Quantum Max Cut on an elongated hexagonal pyramid, with weights

On 13 qubits, hᵢⱼ = (1 − SWAPᵢⱼ)/2 projects on a singlet. Bound the top eigenvalue λ of Σ w hᵢⱼ over the 24 edges:
w = 2 on the path 1–2–…–6, the path 7–8–…–12, 1–6, 1–7, 2–8, 3–9, 4–10, 5–11, 6–12, 7–12
w = 1 on 1–13, 2–13, 3–13, 4–13, 5–13, 6–13

Bounds are rounded outwards (lower ones down, upper ones up). Percentages come from the printed bounds, and the share of λ that the matching achieves is rounded down.

Any state's score bounds λ from below. A maximum cut, {1,3,5,8,10,12,13} | {2,4,6,7,9,11}, misses 1–13, 3–13, 5–13, and scores 39/2 as a product state. Singlets on the matching 1–7, 2–8, 3–9, 4–10, 5–11, 6–12 leave 1/4 on the other edges, and score 12 + 30/4 = 19.5.

From above, a star of d edges has Σh ≤ (d+1)/2, so the positive parts of 2⟨h⟩ − 1 form a fractional matching. Its dual, yᵢ + yⱼ ≥ w with y = 1 on {1…12} (0 elsewhere), gives λ ≤ (42 + 12)/2 = 27.

Squares of Hermitian operators are nonnegative, and expand by h² = h and {hᵢⱼ, hᵢₖ} = (hᵢⱼ + hᵢₖ − hⱼₖ)/2. Images are under the 12 symmetries generated by (2 6)(3 5)(8 12)(9 11) and (1 2 3 4 5 6)(7 8 9 10 11 12).
  (7 − 3(h₁,₂ + h₁,₆ + h₁,₇) − 2h₁,₁₃)² = 49 − 21(h₁,₂ + h₁,₆ + h₁,₇) − 15h₁,₁₃ − 4.5(h₂,₆ + h₂,₇ + h₆,₇) − 3(h₂,₁₃ + h₆,₁₃ + h₇,₁₃), weight 2, 6 images
  (2 − (h₁,₇ + h₇,₈ + h₇,₁₂))² = 4 − 2(h₁,₇ + h₇,₈ + h₇,₁₂) − 0.5(h₁,₈ + h₁,₁₂ + h₈,₁₂), weight 21, 6 images
The weighted sum is ≥ 0, with constant 6×2×49 + 6×21×4 = 1092. Dropping non-edges, each coefficient of −h should reach 42w:
  1–2, 1–6, 2–3, 3–4, 4–5, 5–6: 2×2×21 = 84
  1–7, 2–8, 3–9, 4–10, 5–11, 6–12: 2×21 + 21×2 = 84
  1–13, 2–13, 3–13, 4–13, 5–13, 6–13: 2×15 + 2×2×3 = 42
  7–8, 7–12, 8–9, 9–10, 10–11, 11–12: 2×21×2 = 84
So λ ≤ 1092/42 = 26.

Diagonalization certifies 24.6051 ≤ λ ≤ 24.6052. Measured from the lower end, the stars are 9.7% off and these squares 5.7%. At level k of a hierarchy, a semidefinite program finds the best sum of squares of degree-k polynomials in Paulis or swaps:
  Pauli level 1 (12 moments): λ ≤ 37.7343, 53% off
  swap level 1 (224 moments, 0.1 s): λ ≤ 25.0189, 1.7% off
  Pauli level 2 (224 moments, 0.3 s): λ ≤ 24.8208, 0.88% off

Uncertified ⟨h⟩ at swap level 1 (in brackets, the top eigenstate), for one edge of each symmetry class: 0.63 (0.61) on 1–2, 0.67 (0.69) on 1–7, 0.31 (0.28) on 1–13, 0.64 (0.61) on 7–8. The relaxation puts 24.175 on the 78 pairs within {1…13}, where a total spin ≥ 1/2 allows (13 − 1)(13 + 3)/8 = 24. That constraint alone gives 24.9461, closing 18% of the gap.

Total spin 13/2 scores 0. For each lower total spin S, the top eigenvalue, and its bound from swap level 1 with ⟨hS²⟩ = S(S+1)⟨h⟩ imposed:
  S = 11/2, irrep [12,1], dimension 13 − 1 = 12: x/2 ≈ 6.281, where x² − 21x + 106 = 0; bound 6.360
  S = 9/2, irrep [11,2], dimension 78 − 13 = 65: 11.991; bound 12.462
  S = 7/2, irrep [10,3], dimension 286 − 78 = 208: 16.753; bound 17.461
  S = 5/2, irrep [9,4], dimension 715 − 286 = 429: 20.492; bound 21.081
  S = 3/2, irrep [8,5], dimension 1287 − 715 = 572: 23.079; bound 23.570
  S = 1/2, irrep [7,6], dimension 1716 − 1287 = 429: 24.605; bound 24.947
Only S = 1/2 has a bound reaching λ.

By the printed squares alone, the matching achieves 19.5/26 ≥ 75.0% of λ.